Quantum energy of scalar vibrations on the Lieb lattice at T = 1/4

The infinite Lieb lattice has sites A, B and C in each cell (r₁,r₂). The bonds are A–B, A–B(−1,0), A–C, A–C(0,−1) and their translates, where a bare letter means cell 0. Each site has one displacement u, with mass 1 on A and 2 on B, C. Bonds have energy ½κ(u − u′)², with κ = 1 on every bond. With ħ and Boltzmann's constant 1, bound W, the excess of the quantum over the classical mean energy per mode.

Bounds are rounded outwards (lower ones down, upper ones up), and the gaps between them come from the printed numbers.

W is the mean of g = T(y coth y − 1), y = 2√x, over the eigenvalues x = ω² of D, the matrix of force constants with each row divided by the mass of its site. As a sum of 2Tx/(x + ν²) over Matsubara frequencies ν, g(x) has derivatives of alternating sign. The absolute entries of D map the site weights (4, 1, 1) to (20, 5, 5), at most 5 times as much, so x ≤ 5.

Site A has four springs to mass 2, so Dᵢᵢ = 4 and (D²)ᵢᵢ = 4² + 4×1/2 = 18.
Each of the two sites B and C has two springs to mass 1, so Dᵢᵢ = 1 and (D²)ᵢᵢ = 1² + 2×1/2 = 2.

For k = 0, 1, …, the moments mₖ = ⟨xᵏ⟩ begin 1, 2, 22/3, 32, 436/3, 667, 9223/3, 14212. The means of (5 − x)xᵏ begin 3, 8/3, 14/3, 44/3, 179/3, 782/3.

A Gauss, Radau or Lobatto rule replaces the spectrum by a few weighted nodes with the same moments up to order K, fixing none, one or both ends of x's range as nodes. The others are the roots of a polynomial that is orthogonal under the weight which vanishes at those ends. The rule integrates a Hermite interpolant of g, whose remainder has one sign, so rules with a node at 0 give lower bounds and the others upper bounds.
K = 1: Lobatto gives (3/5) g(0) + (2/5) g(5), so W ≥ 0.347.
   Gauss gives g(2), so W ≤ 0.463.
K = 2: Radau gives (5/11) g(0) + (6/11) g(11/3), so W ≥ 0.386.
   Radau gives (27/37) g(8/9) + (10/37) g(5) ≈ 0.178 + 0.235, so W ≤ 0.413.
K = 3: Lobatto gives (31/105) g(0) + (128/273) g(7/4) + (46/195) g(5) ≈ 0 + 0.1960 + 0.2048, so W ≥ 0.4008.
   Gauss, from the roots of 15x² − 78x + 46, gives 0.6561 g((39 − √831)/15) + 0.3439 g((39 + √831)/15) ≈ 0.1270 + 0.2798, so W ≤ 0.4068.
K = 4: Radau, from the roots of 23x² − 126x + 94, gives (16/141) g(0) + 0.559133 g((63 − √1807)/23) + 0.3273916 g((63 + √1807)/23) ≈ 0 + 0.136478 + 0.268890, so W ≥ 0.40536.
   Radau, from the roots of 31x² − 142x + 78, gives 0.63561 g((71 − √2623)/31) + 0.2152 g((71 + √2623)/31) + (64/429) g(5) ≈ 0.11667 + 0.16000 + 0.12954, so W ≤ 0.40621.
K = 5: Lobatto, from the roots of 26x² − 136x + 95, gives (131/1425) g(0) + 0.5718 g((68 − √2154)/26) + 0.26037 g((68 + √2154)/26) + (74/975) g(5) ≈ 0 + 0.13155 + 0.20812 + 0.06590, so W ≥ 0.40557.
   Gauss, from the roots of 64x³ − 423x² + 638x − 222, gives 0.49467 g(0.50286) + 0.18576 g(1.4962) + 0.31957 g(4.6103) ≈ 0.07357 + 0.06889 + 0.26332, so W ≤ 0.40578.
K = 6: Radau, from the roots of 74x³ − 658x² + 1663x − 947, gives (235/2841) g(0) + 0.572988 g(0.799777) + 0.049833 g(3.4382) + 0.294462 g(4.65392) ≈ 0 + 0.127701 + 0.033798 + 0.244119, so W ≥ 0.405618.
   Radau, from the roots of 262x³ − 1504x² + 1569x − 336, gives 0.244636 g(0.291428) + 0.4239663 g(0.9860009) + 0.2724782 g(4.463029) + (470/7977) g(5) ≈ 0.0221014 + 0.1125852 + 0.2198207 + 0.0511612, so W ≤ 0.405669.

Gaps are relative to the last row's midpoint, W ≈ 0.406, and K = 9 is skipped.
K | W ≥ | W ≤ | gap/W
6 | 0.405618 | 0.405669 | 0.013%
7 | 0.405646 | 0.405659 | 0.0032%
8 | 0.4056551 | 0.4056571 | 0.00049%
10 | 0.405655739 | 0.405655835 | 2.4×10⁻⁵%
These rules and 20 exact moments took 0.06 s. The Wigner–Kirkwood series begins 2/3 − 88/135 + 1024/945 − 27904/14175 ≈ −0.8701, with growing terms from the second on. Over a range of T, K = 8 gives:
T | W ≥ | W ≤
1 | 0.157432 | 0.157433
1/2 | 0.275198 | 0.275199
1/4 | 0.405655 | 0.405658
1/8 | 0.50672 | 0.50692
1/16 | 0.5658 | 0.5673

The derivatives of √x and ln x alternate too, so the K = 10 rules put the zero-point energy per mode at 0.6269 ≤ ⟨ω⟩/2 ≤ 0.6292. For the classical free energy T⟨ln(ω/T)⟩ they give only the upper bound 0.3683, since the lower rule has a node at ω = 0.